Size consistency of a 2-RDM bound: one C–H σ bond and one C–N π bond of the formamidinium ion with its N1–C–N3–H7 dihedral at 92°, far from the π electrons of 1,3-pentadiene with the three bonds at C1 in one plane

A. The formamidinium ion (CH₅N₂⁺, SMILES NC=[NH2+], with its heavy atoms numbered from the left), turned about its C–N3 bond so that the dihedral N1–C–N3–H7 is 92° (from 180°). Bond lengths in Å: N1–C 1.30; C–H6 1.09. We keep 4 electrons in 4 localized RHF/cc-pVDZ orbitals, and freeze the other 20. Filled in the mean field: 1 = σ(C–H6), 2 = π(N1–C). Empty: 3 = π*(N1–C), 4 = σ*(C–H6).

B. 1,3-pentadiene (C₅H₈, SMILES C=C/C=C/C, with its heavy atoms numbered from the left), with the three bonds at C1 in one plane. Bond lengths in Å: C1–C2, C3–C4 1.33. We keep 4 electrons in 4 delocalized RHF/6-31G orbitals, named by their main parts, and freeze the other 34. Filled in the mean field: 5 = p(C1) + p(C2) + p(C3) + p(C4), 6 = p(C1) + p(C2) − p(C3) − p(C4). Empty: 7 = p(C1) − p(C2) − p(C3) + p(C4), 8 = p(C1) − p(C2) + p(C3) − p(C4).

H = Σ h_pq E_pq + ½ Σ (pq|rs)(E_pq E_rs − δ_qr E_ps), where E_pq = a_p†a_q + b_p†b_q, and a and b annihilate up and down electrons. Our bounds are for this finite model, defined by these rounded integrals, with h_pq = h_qp, (pq|rs) = (qp|rs) = (rs|pq) and all others zero. All energies are in millihartree.
h11 = −2374, h22 = −1966, h33 = −1736, h44 = −1409, h55 = −1329, h66 = −1170, h77 = −975, h88 = −898, h14 = −143, h23 = 82, h24 = −1, h34 = −2, h57 = 94, h58 = −4, h67 = 3, h68 = 70, h78 = −10
(11|11) = 729, (11|22) = 339, (11|33) = 466, (11|44) = 649, (22|22) = 551, (22|33) = 466, (22|44) = 328, (33|33) = 543, (33|44) = 446, (44|44) = 638, (55|55) = 353, (55|66) = 322, (55|77) = 333, (55|88) = 366, (66|66) = 323, (66|77) = 332, (66|88) = 335, (77|77) = 355, (77|88) = 354, (88|88) = 398
(12|12) = 9, (13|13) = 37, (14|14) = 154, (23|23) = 123, (24|24) = 6, (34|34) = 24, (56|56) = 111, (57|57) = 71, (58|58) = 68, (67|67) = 88, (68|68) = 69, (78|78) = 129
(11|14) = 23, (11|23) = −93, (22|14) = 63, (22|23) = 86, (22|24) = 1, (33|14) = 108, (33|23) = −41, (44|14) = −4, (44|23) = −85, (55|56) = −3, (55|57) = −43, (55|58) = 2, (55|67) = −4, (55|68) = −43, (55|78) = 1, (66|56) = 4, (66|57) = 3, (66|58) = 1, (66|67) = 3, (66|68) = −1, (66|78) = 4, (77|56) = 7, (77|57) = 2, (77|58) = −6, (77|67) = −1, (77|68) = 3, (77|78) = 8, (88|56) = −12, (88|57) = −46, (88|58) = 2, (88|67) = −10, (88|68) = −49, (88|78) = −8
(12|13) = −18, (12|24) = 6, (12|34) = −13, (13|24) = −12, (13|34) = 27, (14|23) = −31, (24|34) = −11, (56|57) = −2, (56|58) = −18, (56|67) = 56, (56|78) = 114, (57|67) = 4, (57|68) = 68, (57|78) = −9, (58|67) = 52, (58|68) = −6, (58|78) = −21, (67|68) = 1, (67|78) = 59, (68|78) = −6

A and B are so far apart that they don't interact, but we treat them as one system, so N = 8. Does the error of a lower bound add over the two, and how cheaply can we bound the energy E of the lowest singlet to within 0.2, using no density matrix that covers a whole molecule? The variational 2-RDM (two-electron reduced density matrix) lower bound, or bootstrap, is a semidefinite program. Its unknowns are the one- and two-body moments (expectation values), and it minimizes ⟨H⟩ under conditions that the true state meets. The moments that it finds, the minimizer, need not be those of any state. They can be taken real, and averaged over spin rotations, the changes of orbitals' signs that leave H unchanged and a common phase of A's orbitals. We start with the sum rules ⟨N⟩ = 8, ⟨E_pq N⟩ = 8⟨E_pq⟩ and ⟨S²⟩ = 0, and with ⟨O†O⟩ ≥ 0 for every O that removes two electrons (the P condition), adds two (Q) or moves one (G). At each step we try further conditions, going on to larger ones, up to a limit, if none gains much. We shortlist them by their results, and from that list keep the cheapest that meets the target, or else the cheapest that gains at least nine tenths as much as the best.

For orbital 1, say, α1 = a1†a1, β1 = b1†b1, α1′ = 1 − α1, n1 = E11, m1 = 2 − n1, S1 is its spin, and z1, s1 and d1 project on zero, single and double occupation. A configuration lists the number of electrons in each orbital. The upper bound comes from a trial state, here the lowest singlet eigenvector, at −9406.529. Its main configurations, with their weights rounded down, are 22002200 89.0%, 22001111 3.1%, 22002020 2.8%, 20202200 1.8%, 02022200 0.63%, 22000220 0.58%. Numbers are computed in floating point unless they are called proved. Proved bounds are rounded outwards. Unproved energies and gains can be off by 1 in their last digit, as we round them so that they add up. Working uses the printed numbers, an expectation value given without working uses the unrounded moments, and a 0 may be a small number rounded.

The best way to share the electrons is A with 4 electrons and spin 0, at −6095.4522, and B with 4 electrons and spin 0, at −3311.0765. On each alone, P, Q and G leave gaps of 1.521 and 1.410, which add up to 2.931. H has no terms that link A and B, so equally good minimizers can differ in the moments that do, and a difference or violation there may cost no energy.

Step 1. P, Q and G give −9410.390, which leaves a gap of 3.861. We show a few of the moments, rounded, in units of 10⁻⁴. We mostly pick ones that differ a lot from the trial state's, or that a test below depends on.
moment | meaning | trial state | minimizer
z5 | orbital 5 empty | 132 | 235
m1n3 | holes in σ(C–H6) of A times electrons in π*(N1–C) of A | 45 | 123
m5n7 | holes in orbital 5 times electrons in orbital 7 | 626 | 811
m5n8 | holes in orbital 5 times electrons in orbital 8 | 615 | 808
n3m5 | electrons in π*(N1–C) of A times holes in orbital 5 | 27 | 776
n3n7 | electrons in π*(N1–C) of A times electrons in orbital 7 | 48 | 831
E85² | a pair from orbital 5 to orbital 8 | −1584 | −2011
Against the trial state, the minimizer changes the terms of H that move no electrons by −0.67. Among the others, it saves most on moving a pair from orbital 5 to orbital 8 (−2.91), then a pair from orbital 5 to orbital 7 (−1.94), then a pair from σ(C–H6) of A to σ*(C–H6) of A (−1.67).
With K = n3 + n4 + n7 + n8 electrons excited, ⟨K(K − 1)⟩/⟨K⟩ would be 1 for double excitations alone. It is 1.13 in the trial state and 2.41 in the minimizer, whose excitations come in larger bunches.

From the trial state to the minimizer, A's mean number of electrons goes 4.0000 → 4.0091, its variance 0.0000 → 0.0007 and its squared spin 0.0000 → 0.0052. A's energy changes by −3.548, and B's by −0.313.

To find the numbered tests, we scan thousands of simple inequalities at the minimizer, and pick a few that it breaks, favouring short ones with a large estimated gain.

(1) X = m5 + m6 − n7 − n8, or 4 less the electrons in molecule B, takes integer values, so X² ≥ X.
⟨X⟩ = ⟨m5 + m6 − n7 − n8⟩ = 606 + 1125 − 1049 − 591 = 91
⟨X²⟩ = ⟨m5 + m6 + n7 + n8 + 2 z5 + 2 z6 + 2 d7 + 2 d8 + 2 m5m6 − 2 m5n7 − 2 m5n8 − 2 m6n7 − 2 m6n8 + 2 n7n8⟩ = 606 + 1125 + 1049 + 591 + 2(235) + 2(399) + 2(418) + 2(189) + 2(545) − 2(811) − 2(808) − 2(1657) − 2(704) + 2(515) = 13
⟨½X(X − 1)⟩ = ½(13) − ½(91) = −39, which is impossible. The trial state gives 0.

(2) X = β3 + β4 − α1′ takes integer values, so X(X − 1) ≥ 0.
⟨½X(X − 1)⟩ = ⟨α1′ − α1′β3 − α1′β4 + β3β4⟩ = 92 − 34 − 88 + 1 = −29, which is impossible. The trial state gives 1.4.

(3) The spin of orbital 8 can couple to orbital 5 only while that holds one electron, and S5·S8 is −¾ in a singlet and ¼ in a triplet. So S5·S8 ≤ ¼ s5.
⟨¼ s5 − S5·S8⟩ = ¼(137) − 86 ≈ −52, which is impossible. The trial state gives 31.

Erdahl's T1 condition is ⟨O†O + OO†⟩ ≥ 0 for any sum O of products of three annihilators. The three-body terms cancel. T2 is like T1, but for products of a creator followed by two annihilators. T2′ extends T2 by letting each of its two squares add its own single annihilators, on any of the same orbitals, to O. Braces limit O to some orbitals. Doublet or quartet limits O to that spin. We can ask that a few orbitals have a positive reduced density matrix, with only the electron numbers and spins that the other orbitals can complete. Its higher moments are new unknowns, shared with any other condition on those orbitals.
A condition's cost is its number of Lagrange multipliers: one for an equation or inequality, and r(r + 1)/2 for each spin block with r rows, which makes 6304 for P, Q and G. Its least eigenvalue is that of its matrix at the current minimizer, in the moments' units, with a row for each distinct product of operators. Its gain is the rise in the bound when we add it and solve again. A density matrix has a row for each allowed state. Higher moments are chosen to make the least eigenvalue as large as possible, even where kept conditions share them.
We usually include T1 or T2 on one whole molecule, drawn at random. To search for good orbitals for another condition, we estimate the gains of many choices, solve with up to three of the most promising, and list the best. Other candidates may just take the orbitals of a numbered test. In all we solve with 14 conditions, and list 11.
condition | cost | least eigenvalue | gain
(1) alone | 1 | – | 0.441
density matrix of {5,8} | 15 | −26 | 0.247
(3) for every choice of orbitals | 56 | – | 0.378
density matrix of {5,7,8} | 105 | −6.6 | 1.158
density matrix of {1,3,4} | 105 | −2.1 | 1.482
(2) for every choice of orbitals | 168 | – | 0.590
T1 on {1,2,3,4} | 220 | −34 | 2.285
quartet T2 on {1,2,3,4} | 300 | −29 | 1.777
quartet T2 on {5,6,7,8} | 300 | −74 | 1.570
T2′ on {5,7,8} | 606 | −104 | 0.952
T2 on {1,2,3,4} | 2380 | −47 | 1.986
We keep T1 on {1,2,3,4}, and the gap falls to 1.576.

Step 2.
moment | meaning | trial state | minimizer
d8 | orbital 8 doubly occupied | 117 | 209
z5 | orbital 5 empty | 132 | 226
n3m5 | electrons in π*(N1–C) of A times holes in orbital 5 | 27 | 356
n3n7 | electrons in π*(N1–C) of A times electrons in orbital 7 | 48 | 391
E85² | a pair from orbital 5 to orbital 8 | −1584 | −2052
⟨K(K − 1)⟩/⟨K⟩ is 2.21, against 1.13 in the trial state.

A's mean number of electrons goes 4.0000 → 4.0011, its variance 0.0000 → 0.0001 and its squared spin 0.0000 → 0.0004. A's energy changes by −0.220, and B's by −1.356.

(4) W = S5·S6 − 3 S5·S8 vanishes unless orbital 5 has an unpaired electron. If only orbital 6 has one too, W ≥ −¾, and if only 8 has, W ≥ −¾. If both have, W is −½ in the quartet and ½ ± ½√13 in the doublets. So, rounding down, W ≥ −(11/8) s5.
⟨(11/8) s5 + S5·S6 − 3 S5·S8⟩ = (11/8)(159) + (−126) − 3(83) ≈ −156, which is impossible. The trial state gives 66. Mixing in 156/222 ≈ 70% of the trial state would repair it, so alone it can close at most that much of the gap.

(5) The spin of orbital 5 can couple to orbital 8 only while that holds one electron. So S5·S8 ≤ ¼ s8.
⟨¼ s8 − S5·S8⟩ = ¼(177) − 83 ≈ −39, which is impossible. The trial state gives 30. So alone it can close at most 39/69 ≈ 57% of the gap.

We solve with 13 conditions, and list 10.
condition | cost | least eigenvalue | gain
(5) alone | 1 | – | 0.201
(4) alone | 1 | – | 0.230
density matrix of {5,8} | 15 | −22 | 0.245
density matrix of {5,7,8} | 105 | −5.8 | 1.045
density matrix of {5,6,8} | 105 | −5.7 | 0.880
T1 on {5,6,7,8} | 220 | −68 | 1.485
quartet T2 on {5,6,7,8} | 300 | −69 | 1.473
T2′ on {5,7,8} | 606 | −95 | 0.919
T2 on {5,6,7,8} | 2380 | −111 | 1.508
T2 on {1,2,3,4} | 2380 | −2.4 | 0.057
The last addition has cut the gain of T2 on {1,2,3,4} from 1.986 to 0.057. We keep T1 on {5,6,7,8}, and the gap falls to 0.091.

In place of our additions, the density matrices of {1,2,3,4} and {5,6,7,8} would treat each molecule exactly, cost 1890 and leave 0.000. Since H conserves A's number of electrons, we could also fix it with further sum rules, and take the least of the bounds for all possible numbers. For those nearest the trial state's, P, Q and G alone then give −8452.381 for 3, −9409.535 for 4 and −9109.564 for 5.

Our two additions cost 440, and meet the target. Leaving out each addition in turn would lose 1.903 and 1.485. For comparison, P, Q and G would leave 0.091 with all of T1 at a cost of 15792, or 0.004 with all of T2′ at a cost of 164856.

For the conditions that we kept, the Lagrange multipliers write H as a constant plus terms with nonnegative expectation values (a sum-of-squares certificate, too long to print). Rounding them and the trial state, checking in exact arithmetic and rounding the result outwards proves −9406.620 ≤ E ≤ −9406.528.
Evaluating the certificate in the trial state shows where the remaining gap is, rounded so as to add up: 0.013 in P, 0.046 in Q, 0.027 in G, 0.003 in T1 on {1,2,3,4} and 0.002 in T1 on {5,6,7,8}.